Testing the textbook uncertainty estimate for an octic potential in three dimensions

(a) A particle in three dimensions has H = −∇² + V with V = r⁸/4 + r⁶ − r⁴/2 (ħ²/2m = 1). E₀ is its lowest energy. The kinetic energy here is at least (9/4)/⟨r²⟩. Let C be the minimum over s > 0 of F = 9/(4s²) + V(s). Prove or refute the claim E₀ ≥ C.
(b) As in (a), with V = r⁸/4 + r⁶ − r⁴.

Bounds, including those on C, are rounded outwards (lower ones down, upper ones up). Gaps and percentages come from the rounded numbers as printed.

(a) The ground state has no node, so work among radial states. Here ∇²ψ = ψ″ + 2ψ′/r, with weight r².

Jensen's inequality would settle it if V were convex in r², but −r⁴/2 is concave in it. Here F = s⁸/4 + s⁶ − s⁴/2 + 9/(4s²), and
  s²(F − 47/16) = s¹⁰/4 + s⁸ − s⁶/2 − 47s²/16 + 9/4 = s²(s² − 1)²(s⁴/4 + 3s²/2 + 9/4) + 3(s² − 83/96)² + 23/3072 ≥ 0
while F(1) = 1/4 + 1 − 1/2 + 9/4 = 3. So C is at most that, and at least 47/16 > 2.93.

For real W(r), integrating ‖ψ′ + Wψ‖² by parts gives H = A†A + U, with A = d/dr + W and U = V + div W − W², where div W = W′ + 2W/r (it is enough to treat ψ that vanish near r = 0). As A†A ≥ 0, E₀ ≥ inf U, and a number lies under U if the difference can be written with no negative term. With W = br⁴ + ar, U = (1/4 − b²)r⁸ + r⁶ − 2abr⁵ − r⁴/2 + 6br³ − a²r² + 3a, and inf U is largest near a = 1.54 and b = 0.500. For W = r⁴/2 + 8r/5,
  div W = 3r³ + 24/5 and W² = r⁸/4 + 8r⁵/5 + 64r²/25
  U = r⁶ − 8r⁵/5 − r⁴/2 + 3r³ − 64r²/25 + 24/5
  U − 33/8 = (r − 1)²[(r − 1)²(r² + 9r/5 + 3/10) + 3r³/5 + 8r²/5] + (6/25)(r − 5/4)² ≥ 0
so E₀ ≥ 33/8 > 4.12. That exceeds C, so the claim is true here.

Upper bound. The mean energy of any trial state is at least E₀. The state ψ = e^(−ar²/2) has ⟨rⁿ⁺²⟩/⟨rⁿ⟩ = (n + 3)/(2a), and kinetic energy 3a/2. So ⟨H⟩ = 3a/2 + 945/(64a⁴) + 105/(8a³) − 15/(8a²), which has a minimum near a = 2.45, and a = 5/2 gives E₀ ≤ 15/4 + 189/500 + 21/25 − 3/10 = 1167/250 < 4.67.

A more flexible state does better. Take ψ = (1 + 2r²)φ with φ = e^(−15r²/8), so that ψ′/φ = r/4 − 15r³/2. Averaging over the normalized φ², ⟨rⁿ⁺²⟩/⟨rⁿ⟩ = 2(n + 3)/15, so ⟨r²⟩ = 2/5, ⟨r⁴⟩ = 4/15, ⟨r⁶⟩ = 56/225, ⟨r⁸⟩ = 112/375, ⟨r¹⁰⟩ = 2464/5625 and ⟨r¹²⟩ = 64064/84375. Then
  norm = ⟨4r⁴ + 4r² + 1⟩ = 16/15 + 8/5 + 1 = 11/3
  kinetic = ⟨225r⁶/4 − 15r⁴/4 + r²/16⟩ = 14 − 1 + 1/40 = 521/40
  potential = ⟨r¹² + 5r¹⁰ + 9r⁸/4 − r⁶ − r⁴/2⟩ = 64064/84375 + 2464/1125 + 84/125 − 56/225 − 2/15 = 273314/84375
and E₀ ≤ (521/40 + 273314/84375)/(11/3) < 4.44.

So 4.12 ≤ E₀ ≤ 4.44, a gap of 7.3% of the zero-point energy (4.38). Numerically (uncertified) E₀ ≈ 4.366. On the same scale the lower bound misses it by 5.6%, and the upper bounds 4.67 and 4.44 by 6.9% and 1.7%. C ≈ 2.978 lies below the numerical E₀ by 32% of that scale.

(b) Jensen's inequality would settle it if V were convex in r², but −r⁴ is concave in it. Here F = s⁸/4 + s⁶ − s⁴ + 9/(4s²), and
  s²(F − 99/40) = s¹⁰/4 + s⁸ − s⁶ − 99s²/40 + 9/4 = (s² − 1)²(s⁶/4 + 3s⁴/2 + 7s²/4 + 1) + (s² − 89/80)² + 79/6400 ≥ 0
while F(1) = 1/4 + 1 − 1 + 9/4 = 5/2 = 2.5. So C is at most that, and at least 99/40 = 2.475.

With W = br⁴ + ar, U = (1/4 − b²)r⁸ + r⁶ − 2abr⁵ − r⁴ + 6br³ − a²r² + 3a, and inf U is largest near a = 1.38 and b = 0.500. For W = r⁴/2 + 4r/3,
  div W = 3r³ + 4 and W² = r⁸/4 + 4r⁵/3 + 16r²/9
  U = r⁶ − 4r⁵/3 − r⁴ + 3r³ − 16r²/9 + 4
  U − 19/5 = r⁶ − 4r⁵/3 − r⁴ + 3r³ − 16r²/9 + 1/5 = r(r − 2/3)²[r(r − 1)² + 2(r − 11/18)² + 53/162] + (8/27)(r − 29/36)² + 169/21870 ≥ 0
so E₀ ≥ 19/5 = 3.8. That exceeds C, so the claim is true here.

Upper bound. The state ψ = e^(−ar²/2) has ⟨rⁿ⁺²⟩/⟨rⁿ⟩ = (n + 3)/(2a), and kinetic energy 3a/2. So ⟨H⟩ = 3a/2 + 945/(64a⁴) + 105/(8a³) − 15/(4a²), which has a minimum near a = 2.36, and a = 5/2 gives E₀ ≤ 15/4 + 189/500 + 21/25 − 3/5 = 546/125 = 4.368.

A more flexible state does better. Take ψ = (1 + 7r²/4)φ with φ = e^(−7r²/4), so that ψ′/φ = −49r³/8. Averaging over the normalized φ², ⟨rⁿ⁺²⟩/⟨rⁿ⟩ = (n + 3)/7, so ⟨r²⟩ = 3/7, ⟨r⁴⟩ = 15/49, ⟨r⁶⟩ = 15/49, ⟨r⁸⟩ = 135/343, ⟨r¹⁰⟩ = 1485/2401 and ⟨r¹²⟩ = 19305/16807. Then
  norm = ⟨49r⁴/16 + 7r²/2 + 1⟩ = 15/16 + 3/2 + 1 = 55/16
  kinetic = ⟨2401r⁶/64⟩ = 735/64
  potential = ⟨49r¹²/64 + 63r¹⁰/16 + 11r⁸/16 − 5r⁶/2 − r⁴⟩ = 19305/21952 + 13365/5488 + 1485/5488 − 75/98 − 15/49 = 55185/21952
and E₀ ≤ (735/64 + 55185/21952)/(55/16) = 30729/7546 < 4.073.

So 3.800 ≤ E₀ ≤ 4.073, a gap of 6.6% of the zero-point energy (4.11). Numerically (uncertified) E₀ ≈ 3.9962. On the same scale the lower bound misses it by 4.8%, and the upper bounds 4.368 and 4.073 by 9.0% and 1.9%. C ≈ 2.4973 lies below the numerical E₀ by 36% of that scale.